An infinite flat honeycomb sheet of SiSe, with a cell of 7.2 bohr and model ions

The sheet has two axes of 7.2 bohr at 120°, and each cell holds Si at (1/3, 2/3, 0) and Se at (2/3, 1/3, 0), given as two fractions of those axes and a height z in bohr. The atoms are clamped model ions, with Z = 4, r_c = 1 for Si, and Z = 6, r_c = 0.85 for Se. They repel as point charges, and attract an electron by −Z[erf(2r/r_c + 2) + erf(2r/r_c − 2)]/2r. Electrons, N = 10 per cell, move in all of three-dimensional space with kinetic energy p²/2 and repulsion 1/r (atomic units). Bound the ground-state energy per cell, e, in the limit of large periodic supercells.

Bounds are rounded outwards (lower ones down, upper ones up). Gaps and percentages come from the printed numbers.

From below. Replace the repulsion by erf(r/s)/r with s = 1.5, which is smaller and has a positive Fourier transform. Its energy then lies above its tangent at any reference charge (Onsager). Neutralize each ion by Gaussian clouds ∝ exp(−r²/w²), with the charges Si 4 (w = 2.2); Se 6 (w = 1.7). The electrons become independent, and a cloud of charge q adds q erf(r/√(w² + s²))/r to its ion's potential, which makes it short-ranged:

r | 0.4 | 0.9 | 2 | 3 | 4
Si | 1.2 | −0.095 | −0.57 | −0.15 | −0.034
Se | 1.9 | −0.94 | −0.64 | −0.12 | −0.019

The constants per cell are −N/(s√π) = −3.761 for the electrons' self-energy, −9.781 for the clouds', and 1.115 from the leftover repulsions Σqq′ erfc(d/√(w² + w′² + s²))/d between sites at distance d. They come from these pairs, at unrounded d:

pair | d | number per cell | energy
Si–Se | 4.157 | 3 | 1.087
Si–Si | 7.200 | 3 | 0.021
Se–Se | 7.200 | 3 | 0.005
Si–Se | 8.314 | 3 | 0.002
others | – | – | 1×10⁻⁵

Neumann walls can only lower the levels, so cut space at a centred slab of thickness 11. Outside it the potential exceeds −0.0033, so nothing there lies below the Fermi level, −0.0150. Each screened ion's potential is negative from the walls on, so adding its mirror images lowers the potential inside and makes it periodic. Those bands are certified with 1514 cosine and plane waves, where a Schur complement for the others costs 0.0036, and on 81 k-points, where concavity in k costs 0.021. With both allowances they sum to at least −3.189, and the occupied ones, with all but the farthest waves' part of that complement, are:

band | parity | near k = 0 | sampled range | electrons | energy
1 | even in z | −0.688 | −0.688 to −0.646 | 2 | −1.323
2 | even in z | −0.247 | −0.427 to −0.247 | 2 | −0.775
3 | even in z | −0.247 | −0.330 to −0.247 | 2 | −0.576
4 | odd in z | −0.224 | −0.224 to −0.160 | 2 | −0.371
5 | even in z | −0.165 | −0.165 to 0.046 | 1.51 | −0.115
6 | odd in z | 0.079 | −0.019 to 0.079 | 0.49 | −0.008
The energies total −3.168. Concavity, the farthest waves and rounding take off another 0.021.

From above. Take Bloch orbitals that vanish on the walls (1405 waves, periodic parts frozen around each of 25 k-points). Confining the electric field to the slab can only raise its energy (Thomson), which bounds the electrostatics by an Ewald sum over mirror images, whose cores only repel. The freezing damps exchange at separation r by no more than a factor 1 − (r/17)², and what lies beyond is negative and dropped.

trial state | kinetic | ions and Hartree ≤ | exchange ≤ | e ≤ | time
unpolarized | 4.654 | −14.501 | −2.799 | −12.64 | 13 s

The lower bound depends on the clouds as follows, each with its own s. The sums list the three constants in the order above, and gaps are relative to the trial state's exchange energy.

clouds | s | constants + bands | e ≥ | gap to −12.64, over 2.799 | time
points (w = 0) | 2.4 | −2.351 − 12.224 + 0.248 − 3.260 | −17.59 | 177% | 4 s
Si 4 (w = 2.2); Se 6 (w = 1.7) | 1.5 | −3.761 − 9.781 + 1.115 − 3.189 | −15.62 | 106% | 4 s
Si 2.2 (w = 2.1) + 1.8 (w = 2.2); Se 6 (w = 1.7) | 1.5 | −3.761 − 9.835 + 1.057 − 3.078 | −15.62 | 106% | 4 s

At fixed clouds, s trades two losses, measured here in the best trial state: the dropped repulsion erfc(r/s)/r, mirror images included, and the energy of the density's fluctuations about its mean.

s | dropped repulsion | fluctuations | constants + bands | e ≥
0.68 | 0.231 | 5.70 | −8.297 − 10.964 + 0.703 − 0.825 | −19.39
1 | 0.511 | 3.23 | −5.642 − 10.563 + 0.822 − 1.401 | −16.79
1.5 | 1.18 | 1.65 | −3.761 − 9.781 + 1.115 − 3.189 | −15.62
1.9 | 1.89 | 1.08 | −2.969 − 9.104 + 1.453 − 5.299 | −15.92
2.2 | 2.51 | 0.829 | −2.564 − 8.602 + 1.770 − 7.060 | −16.46

The walls can also be moved in. The spreads are the electrons' uncertified rms z.

slab | potential outside ≥ | e ≥ (Neumann) | spread | e ≤ (Dirichlet) | spread
7 | −0.13 | −15.86 | some at the floor | −12.43 | 1.18
9 | −0.022 | −15.65 | 1.39 | −12.60 | 1.31
11 | −0.0033 | −15.62 | 1.38 | −12.64 | 1.41

So −15.62 ≤ e ≤ −12.64, a gap of 0.298 per electron. Per cell it is 106% of the trial exchange energy and 24% of the upper bound's size. Narrowing the slab to 7 costs 0.24 below and 0.21 above, and there the proved floor outside, which is not sharp, limits the Fermi level. At s = 1.5 the two losses make up 39.6% and 55.4% of the gap, and the band sum's allowances 0.8%, which leaves 4.2% for the rest.